Is the ground state in a magnetic field rotationally symmetric?

(a) A particle in the plane has H = −∇² − BL + B²r²/4 + v, with L its angular momentum, B = 1 and v = 4r² − 8r. Let E(m) be its lowest energy with L = m. Without a field the ground state has m = 0. Prove or refute that it still has.
(b) As in (a), with B = 6.
(c) As in (a), with B = 10.

Bounds are rounded outwards (lower ones down, upper ones up). Differences and percentages come from the rounded numbers as printed.

(a) For ψ = rᵐe^(imθ)f(r) with m ≥ 0, f is a radial function in 2m + 2 dimensions with V = v + B²r²/4 − mB, and E(−m) = E(m) + 2mB.

For m = 0, V = 17r²/4 − 8r. The state ψ = e^(−a²r²/2) has ⟨rⁿ⁺²⟩/⟨rⁿ⟩ = (n + 2)/(2a²) and ⟨r⟩ = √π/(2a), and kinetic energy a². So ⟨H⟩ = a² + 17/(4a²) − 4√π/a, which has a minimum near a = 0.960, and a = 1 gives E(0) ≤ 1 + 17/4 − 4√π = 21/4 − 4√π < −1.83.

For m = 1, V = 17r²/4 − 8r − 1. For real W(r), integrating ‖f′ + Wf‖² by parts gives H = A†A + U, with A = d/dr + W and U = V + div W − W², where div W = W′ + 3W/r (it is enough to treat f that vanish near r = 0). As A†A ≥ 0, E(1) ≥ inf U, and a number lies under U if the difference can be written with no negative term. With W = kr + b + a/r, U = (17/4 − k²)r² − (2bk + 8)r − 2ak − b² + 4k − 1 + (3b − 2ab)/r + (2a − a²)/r², and inf U is largest near a = 0.395, b = −1.31 and k = 1.88. For W = 19r/10 − 4/3 + 2/(5r),
  div W = 38/5 − 4/r + 4/(5r²) and W² = 361r²/100 − 76r/15 + 742/225 − 16/(15r) + 4/(25r²)
  U = 16r²/25 − 44r/15 + 743/225 − 44/(15r) + 16/(25r²)
  r²(U + 67/50) = 16r⁴/25 − 44r³/15 + 2089r²/450 − 44r/15 + 16/25 = (16/25)(r² − 55r/24 + 1)² + r²/900 ≥ 0
so E(1) ≥ −67/50 = −1.34.

With the same W, each further unit of m adds 2W/r − B = 14/5 − 8/(3r) + 4/(5r²) to U, and 14r²/5 − 8r/3 + 4/5 = (20/9)(r − 3/5)² + 26r²/45 ≥ 0. So the bound holds for every m ≥ 1, and the claim is true here.

Uncertified, the levels for m = 0 to 2 are −1.969, −1.280 and 0.015. The proved E(1) − E(0) ≥ −1.34 + 1.83 = 0.49 is 71% of the numerical difference.

(b) For m = 2, V = 13r² − 8r − 12. The state f = e^(−a²r²/2) has ⟨rⁿ⁺²⟩/⟨rⁿ⟩ = (n + 6)/(2a²) and ⟨r⟩ = 15√π/(16a), and kinetic energy 3a². So ⟨H⟩ = 3a² + 39/a² − 15√π/(2a) − 12, which has a minimum near a = 1.74, and a = 5/3 gives E(2) ≤ 25/3 + 351/25 − 9√π/2 − 12 = 778/75 − 9√π/2 < 2.40.

For m = 0, V = 13r² − 8r. For real W(r), integrating ‖ψ′ + Wψ‖² by parts gives H = A†A + U, with A = d/dr + W and U = V + div W − W², where div W = W′ + W/r (it is enough to treat ψ that vanish near r = 0). As A†A ≥ 0, E(0) ≥ inf U, and a number lies under U if the difference can be written with no negative term. With W = ar, U = (13 − a²)r² − 8r + 2a, and inf U is largest near a = 2.57. For W = 5r/2,
  div W = 5 and W² = 25r²/4
  U = 27r²/4 − 8r + 5
  U − 21/8 = 27r²/4 − 8r + 19/8 = (27/4)(r − 16/27)² + 1/216 ≥ 0
so E(0) ≥ 21/8 > 2.62.

So the claim is false. Uncertified, the levels for m = 0 to 4 are 3.184, 2.511, 2.318, 2.360 and 2.550. The proved E(0) − E(2) ≥ 2.62 − 2.4 = 0.22 is 25% of the numerical difference.

(c) For m = 4, V = 29r² − 8r − 40. The state f = e^(−a²r²/2) has ⟨rⁿ⁺²⟩/⟨rⁿ⟩ = (n + 10)/(2a²) and ⟨r⟩ = 315√π/(256a), and kinetic energy 5a². So ⟨H⟩ = 5a² + 145/a² − 315√π/(32a) − 40, which has a minimum near a = 2.24, and a = 7/3 gives E(4) ≤ 245/9 + 1305/49 − 135√π/32 − 40 < 6.38.

For m = 0, V = 29r² − 8r. With W = ar, U = (29 − a²)r² − 8r + 2a, and inf U is largest near a = 4.53. For W = 9r/2,
  div W = 9 and W² = 81r²/4
  U = 35r²/4 − 8r + 9
  U − 43/6 = 35r²/4 − 8r + 11/6 = (35/4)(r − 16/35)² + 1/210 ≥ 0
so E(0) ≥ 43/6 > 7.16.

So the claim is false. Uncertified, the levels for m = 0 to 5 are 7.593, 6.826, 6.447, 6.261, 6.195 and 6.213. The proved E(0) − E(4) ≥ 7.16 − 6.38 = 0.78 is 56% of the numerical difference.